Charge transfer with three strictly correlated electrons on 6 sites of a honeycomb lattice

A finite lattice model has three electrons, at most two per site. Along two unit vectors at 60°, the sites are A (0,0), B (1,0), C (1,1), D (2,1), E (0,2), F (0,3):

  A B
     C D
    E
     F

The softened Coulomb pair energy 120/√(r² + 2) is rounded to w = 69, 54, 49, 40, 36 at squared distances r² = 1, 3, 4, 7, 9. A pair on one site has w = 85. For 0 ≤ x ≤ 1 the mean occupations are ρ = A x, B 0.3, C 0.1 + x, D 0.4, E 1 − x, F 1.2 − x. A plan is a mixture of configurations (lists of occupied sites) with these means, and V(x) is the least mean repulsion of any plan.

The pair energies are
   A  B  C  D  E  F
A 85 69 54 40 49 36
B    85 69 54 54 40
C       85 69 69 54
D          85 54 49
E             85 69
F                85

Lower bounds. For a potential u on the sites, let c be the least of repulsion minus summed u over the 50 configurations. Averaging over a plan gives V(x) ≥ c + Σ u_i ρ_i(x), a line of slope u_A + u_C − u_E − u_F. Each u below is optimal at the stated x, and a configuration that attains c is in brackets.
1. At x = 0, u = (0, 9, 38, 18, 68, 69) has c = 154 − 137 = 17 (AEF) and Σuρ = 164.5 − 99x, so V ≥ 181.5 − 99x.
2. At x = 1, u = (29, 48, 49, 19, 28, 0) has c = 192 − 126 = 66 (ABC) and Σuρ = 54.9 + 50x, so V ≥ 120.9 + 50x.
3. Lines 1 and 2 cross at x ≈ 0.41, where u = (0, 19, 48, 28, 48, 29) has c = 144 − 77 = 67 (ACF) and Σuρ = 104.5 − 29x, so V ≥ 171.5 − 29x.
4. Lines 1 and 3 cross at x ≈ 0.14, where u = (0, 9, 38, 18, 48, 49) has c = 144 − 87 = 57 (ACF) and Σuρ = 120.5 − 59x, so V ≥ 177.5 − 59x.
5. Lines 2 and 3 cross at x ≈ 0.64, where u = (0, 19, 49, 20, 29, 1) has c = 163 − 69 = 94 (ACD) and Σuρ = 48.8 + 19x, so V ≥ 142.8 + 19x.
6. Lines 3 and 5 cross at x ≈ 0.60, where u = (0, 19, 49, 28, 48, 28) has c = 144 − 77 = 67 (ACF) and Σuρ = 103.4 − 27x, so V ≥ 170.4 − 27x.
7. Lines 2 and 5 cross at x ≈ 0.71, where u = (29, 48, 48, 19, 28, 0) has c = 192 − 125 = 67 (ABC) and Σuρ = 54.8 + 49x, so V ≥ 121.8 + 49x.

Upper bounds. At both ends, and wherever the highest line changes, a plan attains it:
x = 0: 0.4 DEF + 0.3 BEF + 0.2 EFF + 0.1 CEF costs 0.4·172 + 0.3·163 + 0.2·223 + 0.1·192 = 181.5.
Lines 1 and 4, x = 4/40 = 0.1: 0.4 DEF + 0.3 BEF + 0.1 AEF + 0.1 CEF + 0.1 CFF costs 0.4·172 + 0.3·163 + 0.1·154 + 0.1·192 + 0.1·193 = 171.6.
Lines 4 and 3, x = 6/30 = 0.2: 0.4 DEF + 0.3 BEF + 0.2 ACF + 0.1 CEF costs 0.4·172 + 0.3·163 + 0.2·144 + 0.1·192 = 165.7.
Lines 3 and 6, x = 1.1/2 = 0.55: 0.35 ADE + 0.3 BCF + 0.2 ACF + 0.1 CEF + 0.05 CDF costs 0.35·143 + 0.3·163 + 0.2·144 + 0.1·192 + 0.05·172 = 155.55.
Lines 6 and 5, x = 27.6/46 = 0.6: 0.4 ADE + 0.3 BCF + 0.2 ACF + 0.1 CCF costs 0.4·143 + 0.3·163 + 0.2·144 + 0.1·193 = 154.2.
Lines 5 and 7, x = 21/30 = 0.7: 0.3 BCF + 0.2 ACD + 0.2 ACF + 0.2 ADE + 0.1 ACE costs 0.3·163 + 0.2·163 + 0.2·144 + 0.2·143 + 0.1·172 = 156.1.
Lines 7 and 2, x = 0.9: 0.4 ACD + 0.2 ABC + 0.2 ACF + 0.1 ACE + 0.1 BCF costs 0.4·163 + 0.2·192 + 0.2·144 + 0.1·172 + 0.1·163 = 165.9.
x = 1: 0.4 ACD + 0.3 ABC + 0.2 ACF + 0.1 ACC costs 0.4·163 + 0.3·192 + 0.2·144 + 0.1·193 = 170.9.
Mixing neighbouring plans attains it in between, so V is exact throughout. Its greatest sag below its end-to-end chord is 20.94, and relative to that the largest gap was 88% with 2 lines, 9.8% with 3 or 4 and 0.92% with 5 or 6.

At a kink two potentials are optimal, so their difference stops a combination of counts n from fluctuating:
x | slope | in every optimal plan
0.1 | −99 → −59 | n(EF) = 2
0.2 | −59 → −29 | 3n(F) + n(AE) = 4
0.55 | −29 → −27 | n(C) − n(F) = 0
0.6 | −27 → 19 | 27n(F) + 19n(E) + 8n(D) = 27, and also n(DF) = 1
0.7 | 19 → 49 | n(AB) = 1
0.9 | 49 → 50 | n(C) = 1
For any bias b between −27 and 19, V(x) − bx is least at x = 0.6.